A few dressed operators in place of all of T1 and T2: the valence electrons of TiH⁺ at 3.65 Å

TiH⁺, with its nuclei 3.65 Å apart along z. We keep 4 electrons in 7 atom-centred combinations of ROHF/def2-TZVP orbitals of the triplet, and freeze the other 18. They are 1 = s(Ti), 2 = s(H), 3 = d(Ti), 4 = dyz(Ti), 5 = d′(Ti), 6 = dxz(Ti), 7 = dxy(Ti).

H = Σ h_pq E_pq + ½ Σ (pq|rs)(E_pq E_rs − δ_qr E_ps), where E_pq = a_p†a_q + b_p†b_q, and a and b annihilate up and down electrons. Our bounds are for this finite model, defined by these rounded integrals, with h_pq = h_qp, (pq|rs) = (qp|rs) = (rs|pq) and all others zero. All energies are in millihartree.
h11 = −1235, h22 = −1084, h33 = −1773, h44 = −1776, h55 = −1731, h66 = −1739, h77 = −1735, h12 = −17, h13 = 22, h15 = −63, h23 = −5, h25 = 11, h35 = −1
(11|11) = 254, (11|22) = 164, (11|33) = 316, (11|44) = 318, (11|55) = 313, (11|66) = 314, (11|77) = 311, (22|22) = 590, (22|33) = 147, (22|44) = 149, (22|55) = 149, (22|66) = 150, (22|77) = 146, (33|33) = 690, (33|44) = 629, (33|55) = 597, (33|66) = 623, (33|77) = 625, (44|44) = 692, (44|55) = 628, (44|66) = 610, (44|77) = 610, (55|55) = 623, (55|66) = 580, (55|77) = 580, (66|66) = 632, (66|77) = 584, (77|77) = 632
(12|12) = 5, (13|13) = 8, (14|14) = 8, (15|15) = 13, (16|16) = 11, (17|17) = 8, (25|25) = 1, (34|34) = 31, (35|35) = 29, (36|36) = 18, (37|37) = 17, (45|45) = 14, (46|46) = 25, (47|47) = 25, (56|56) = 22, (57|57) = 25, (67|67) = 24
(11|12) = 1, (11|13) = −3, (11|15) = 11, (11|23) = 1, (11|25) = −2, (11|35) = −1, (22|12) = −12, (22|13) = −2, (22|15) = 7, (22|23) = −4, (22|25) = 2, (22|35) = −2, (33|12) = −5, (33|13) = −9, (33|15) = 31, (33|23) = 6, (33|25) = −11, (33|35) = 1, (44|12) = −5, (44|13) = −13, (44|15) = 35, (44|23) = 6, (44|25) = −11, (44|35) = 3, (55|12) = −5, (55|13) = −13, (55|15) = 33, (55|23) = 5, (55|25) = −11, (55|35) = 3, (66|12) = −4, (66|13) = −10, (66|15) = 34, (66|23) = 6, (66|25) = −10, (66|35) = −12, (77|12) = −5, (77|13) = −8, (77|15) = 25, (77|23) = 5, (77|25) = −10, (77|35) = 13
(12|15) = 1, (12|25) = 1, (13|15) = −2, (13|23) = −1, (13|35) = 2, (14|34) = −4, (14|45) = 1, (14|67) = 4, (15|25) = −1, (15|35) = −5, (16|36) = 3, (16|47) = 5, (16|56) = 5, (17|27) = −1, (17|37) = 1, (17|46) = 2, (17|57) = −2, (23|35) = −1, (24|34) = 1, (26|56) = −1, (34|67) = −13, (36|47) = 7, (36|56) = 7, (37|46) = 6, (37|57) = −6, (46|57) = −12, (47|56) = 10

Can we bound the energy E of the lowest triplet to within 2 with a few well-chosen sums of cubic operators? The variational 2-RDM (two-electron reduced density matrix) lower bound, or bootstrap, is a semidefinite program. Its unknowns are the one- and two-body moments (expectation values), and it minimizes ⟨H⟩ under conditions that the true state meets. The moments that it finds, the minimizer, need not be those of any state. They can be taken real, and averaged over spin rotations and the changes of orbitals' signs that leave H unchanged. For an open shell, averaging over rotations makes the program smaller but the bound weaker. We start with the sum rules ⟨N⟩ = 4, ⟨E_pq N⟩ = 4⟨E_pq⟩ and ⟨S²⟩ = 2, and with ⟨O†O⟩ ≥ 0 for every O that removes two electrons (the P condition), adds two (Q) or moves one (G). The three-index conditions T1 and T2 are large, so we impose them only on a few chosen operators, such as eigenvectors of their matrices at the current minimizer. Each can give a separate inequality, or a row of a small matrix, which covers their combinations too. At each step we try further conditions, shortlist them by their results, and from that list keep the cheapest that meets the target, or else the cheapest that gains at least nine tenths as much as the best.

For orbital 1, say, α1 = a1†a1, β1 = b1†b1, α1′ = 1 − α1, n1 = E11, m1 = 2 − n1, q1 = n1 − 1, S1 is its spin, and s1 projects on single occupation. A configuration lists the number of electrons in each orbital. The upper bound comes from a truncated configuration-interaction (CI) trial state, here CI in the configurations 1111000, 0211000, 2011000 and 0111100, at −4201.42. Its main configurations, with their weights rounded down, are 1111000 95.2%, 0211000 2.8%, 2011000 1.1%, 0111100 0.85%. We build several such states with the help of full CI, which is affordable here, and pick one with a small error. Full CI also guides the search, by showing how much is left to gain. Numbers are computed in floating point unless they are called proved. Proved bounds are rounded outwards. Unproved energies and gains can be off by 1 in their last digit, as we round them so that they add up. Working uses the printed numbers, an expectation value given without working uses the unrounded moments, and a 0 may be a small number rounded.

Step 1. P, Q and G give −4216.68, which leaves a gap of 15.26. We show a few of the moments, rounded, in units of 10⁻³. We mostly pick ones that differ a lot from the trial state's, or that a test below depends on.
moment | meaning | trial state | minimizer
n6 | electrons in dxz(Ti) | 0 | 450
q4 | excess electrons in dyz(Ti) | 0 | −456
s4 | dyz(Ti) singly occupied | 1000 | 544
q1q2 | excess electrons in s(Ti) times excess electrons in s(H) | −39 | −115
E53 | an electron from d(Ti) to d′(Ti) | 0 | 25
E21m1 | an electron from s(Ti) to s(H), times holes in s(Ti) | 201 | 373
E74E65 | electrons from dyz(Ti) to dxy(Ti) and from d′(Ti) to dxz(Ti) | 0 | −130
Against the trial state, the minimizer changes the terms of H that move no electrons by +8.0. Among the others, it saves most on moving an electron from d(Ti) to d′(Ti) (−7.4), then two electrons from dyz(Ti) and d′(Ti) to dxz(Ti) and dxy(Ti) (−5.7).

Erdahl's T1 condition is ⟨O†O + OO†⟩ ≥ 0 for any sum O of products of three annihilators. The three-body terms cancel. T2 is like T1, but for products of a creator followed by two annihilators.
We count one eigenvector for each spin multiplet, and mark the quartets with a star. T1's lowest eigenvalues are −68, −8.9, −2.8. T2's lowest eigenvalues are −86, −82, −81, −79, −76, −72*, −69, −65, −63, −61, −56*. The lowest eigenvector of T2 begins 0.35 b7†b7b4 + 0.29 b6†b7b5 − 0.28 b6†b6b4 + 0.26 b6†b7b3 + 0.26 b7†b6b5. These terms carry 42% of its weight, and on their own give ⟨O†O + OO†⟩ = 20, so the small terms are what makes it negative.

To find the numbered tests, we scan thousands of simple three-index inequalities at the minimizer, and pick a few that it breaks, favouring short ones with a large estimated gain.

(1) This tests the amplitude for moving an electron from s(Ti) to s(H) with the T1 operators u = a1a2b2 and v = a1b1a2, writing (u,v) for ⟨u†v + vu†⟩.
(u,u) = ⟨α1α2β2 + α1′α2′β2′⟩ = ⟨½ − ½ s2 + ½ q1q2⟩ = 500 − ½(936) + ½(−115) = −25.5, which is already impossible
(v,v) = ⟨α1β1α2 + α1′β1′α2′⟩ = ⟨½ − ½ s1 + ½ q1q2⟩ = 500 − ½(521) + ½(−115) = 182
(u,v) = ⟨b2†b1 − b2†b1α1 − b2†b1α2⟩ = ⟨−½ E21n2 + ½ E21m1⟩ = −½(186) + ½(373) = 93.5
For O = 3u − v, (O,O) = 9(−25.5) + 182 − 6(93.5) = −608.5, which is impossible. The trial state gives 4.3.

T2′ extends T2 by letting each of its two squares add its own single annihilators, on any of the same orbitals, to O. Three sets in braces give the orbitals for each of O's three factors. Eigenvectors halfway to the trial state are taken at the mean of its moments and the minimizer's.
A condition's cost is its number of Lagrange multipliers: one for an equation or inequality, and r(r + 1)/2 for each spin block with r rows, which makes 3724 for P, Q and G. Its gain is the rise in the bound when we add it and solve again.
To search for good orbitals for a type of condition, we estimate the gains of many choices, solve with up to three of the most promising, and list the best. Other candidates may just take the orbitals of a numbered test. In all we solve with 11 conditions, and list 10.
condition | cost | gain
lowest T1 eigenvector halfway to the trial state | 1 | 4.39
(1) alone | 1 | 5.65
3 lowest T1 eigenvectors as separate inequalities | 3 | 3.77
3 lowest T1 eigenvectors as one matrix | 6 | 3.81
9 lowest T2 eigenvectors as separate inequalities | 9 | 0.81
18 lowest T2 eigenvectors as separate inequalities | 18 | 0.81
9 lowest T2 eigenvectors as one matrix | 37 | 1.42
9 lowest T2 eigenvectors halfway to the trial state as one matrix | 45 | 2.01
T2 on {1,2}†{3}{1,2,3,5} | 126 | 0.39
T2′ on the commutators [H, a_p] | 231 | 0.04
We keep (1) alone, and the gap falls to 9.61.

Step 2. The unit is now 10⁻⁴.
moment | meaning | trial state | minimizer
n5 | electrons in d′(Ti) | 85 | 4775
q1q2 | excess electrons in s(Ti) times excess electrons in s(H) | −393 | −677
S2·S7 | spin correlation of s(H) and dxy(Ti) | 0 | −2690
E53 | an electron from d(Ti) to d′(Ti) | 0 | 85
E21n2 | an electron from s(Ti) to s(H), times electrons in s(H) | 2013 | 1175

T1's lowest eigenvalues are −261, −46, −35. T2's lowest eigenvalues are −927, −908, −902, −830, −794, −752, −744, −693, −644, −632, −610. The lowest eigenvector of T2 begins 0.36 a2†a5b2 + 0.25 a3†b5a5 − 0.25 a7†b7a5 − 0.22 a5†a5b3 − 0.20 a2†b5a2. These terms carry 34% of its weight, and on their own give ⟨O†O + OO†⟩ = 522.

(2) This tests the amplitude for moving an electron from s(Ti) to s(H) with the T1 operators u = a1a2b2 and v = a1b1a2.
(u,u) = ⟨α1α2β2 + α1′α2′β2′⟩ = ⟨½ − ½ s2 + ½ q1q2⟩ = 5000 − ½(9659) + ½(−677) = −168, which is already impossible
(v,v) = ⟨α1β1α2 + α1′β1′α2′⟩ = ⟨½ − ½ s1 + ½ q1q2⟩ = 5000 − ½(4910) + ½(−677) = 2206.5
(u,v) = ⟨b2†b1 − b2†b1α1 − b2†b1α2⟩ = ⟨−½ E21n2 + ½ E21m1⟩ = −½(1175) + ½(1407) = 116
For O = 11u − v, (O,O) = 121(−168) + 2206.5 − 22(116) = −20673.5, which is impossible. The trial state gives 43.

Braces limit O to some orbitals.
condition | cost | gain
lowest T1 eigenvector | 1 | 1.67
lowest T2 eigenvector | 1 | 0.04
3 lowest T1 eigenvectors as separate inequalities | 3 | 1.68
T1 on {1,2} | 3 | 4.82
3 lowest T1 eigenvectors as one matrix | 6 | 1.68
9 lowest T2 eigenvectors as separate inequalities | 9 | 1.21
9 lowest T2 eigenvectors as one matrix | 45 | 2.31
9 lowest T2 eigenvectors halfway to the trial state as one matrix | 45 | 2.74
T1 on {1,2}{1,5}{2,3} | 88 | 6.88
We keep T1 on {1,2}{1,5}{2,3}, and the gap falls to 2.73.

Step 3.
moment | meaning | trial state | minimizer
q4 | excess electrons in dyz(Ti) | 0 | −2839
s4 | dyz(Ti) singly occupied | 10000 | 7158
E53 | an electron from d(Ti) to d′(Ti) | 0 | 346
E61E74 | electrons from s(Ti) to dxz(Ti) and from dyz(Ti) to dxy(Ti) | 0 | −1885
E62E74 | electrons from s(H) to dxz(Ti) and from dyz(Ti) to dxy(Ti) | 0 | −2405

T1's lowest eigenvalues are −59, −44, −19, −15, −11. T2's lowest eigenvalues are −728, −680, −666, −633, −606*, −593, −582, −566, −560, −544, −535*. The lowest eigenvector of T2 begins 0.40 a2†a5b2 − 0.36 a7†b7a5 + 0.25 a5†b5a5 − 0.24 a2†b5a2 + 0.23 a1†a5b1. These terms carry 46% of its weight, and on their own give ⟨O†O + OO†⟩ = 266.

(3) This tests the amplitude for moving two electrons from s(H) and dyz(Ti) to dxz(Ti) and dxy(Ti) with the T2 operators u = E62a2, v = E47a2 and w = E62a1.
(u,u) = ⟨½ + ½ q2 − ½ s2 − ½ q2n6⟩ = 285
(v,v) = ⟨½ − ½ q2 + ½ q4 − ½ q2q4 + ½ q2n7 − ½ q4n7 − 2 S4·S7⟩ = 4235
(w,w) = ⟨½ + ½ q1 + ½ q2 + ½ q1q2 − ½ q1n6 − ½ q2n6 − 2 S2·S6⟩ = 4708
(u,v) = ⟨½ E62E74⟩ = −1202
(u,w) = ⟨½ E21n2 − ½ E21n6 − ½ E61E26⟩ = 998
(v,w) = ⟨−½ E61E74⟩ = 943
For O = 5u + v − w, (O,O) = 25(285) + 4235 + 4708 + 10(−1202) − 10(998) − 2(943) = −7818, which is impossible. The trial state gives 6637. Mixing in 7818/14455 ≈ 54% of the trial state would repair it, so alone it can close at most that much of the gap.

We solve with 11 conditions, and list 10.
condition | cost | gain
lowest T1 eigenvector | 1 | 0.02
lowest T2 eigenvector | 1 | 0.07
(3) alone | 1 | 0.12
5 lowest T1 eigenvectors as separate inequalities | 5 | 0.05
3 lowest T1 eigenvectors halfway to the trial state as one matrix | 6 | 0.03
9 lowest T2 eigenvectors as separate inequalities | 9 | 0.25
5 lowest T1 eigenvectors as one matrix | 15 | 0.05
9 lowest T2 eigenvectors as one matrix | 37 | 0.34
18 lowest T2 eigenvectors as one matrix | 106 | 0.92
T1 on {2}{6,7}{1,2,4,5} | 126 | 0.03
We keep the 18 lowest T2 eigenvectors as one matrix, and the gap falls to 1.81.

These three additions cost 195, and meet the target. Leaving out each addition in turn would lose 0.00, 6.92 and 0.92. So (1), the costliest that the target can spare, could now be dropped, which would save 1 and leave a gap of 1.81. For comparison, P, Q and G would leave 2.62 with all of T1 at a cost of 6958, or 5.21 with all of T2′ at a cost of 74781.

For the member of the multiplet with Sz = S, which S₊ annihilates, instead of the average over rotations, P, Q and G alone would cost 10675 and leave an energy gap of 10.41.

For the conditions that we kept, the Lagrange multipliers write H as a constant plus terms with nonnegative expectation values (a sum-of-squares certificate, too long to print). Rounding them and the trial state, checking in exact arithmetic and rounding the result outwards proves −4203.23 ≤ E ≤ −4201.41.
Evaluating the certificate in the trial state shows where the remaining gap is, rounded so as to add up: 0.34 in P, 0.45 in G, 0.17 in T1 on {1,2}{1,5}{2,3} and 0.85 in step 3's addition. The other conditions have under 0.01 each. Full CI gives −4201.92, so 0.50 of the gap is the trial state's own error.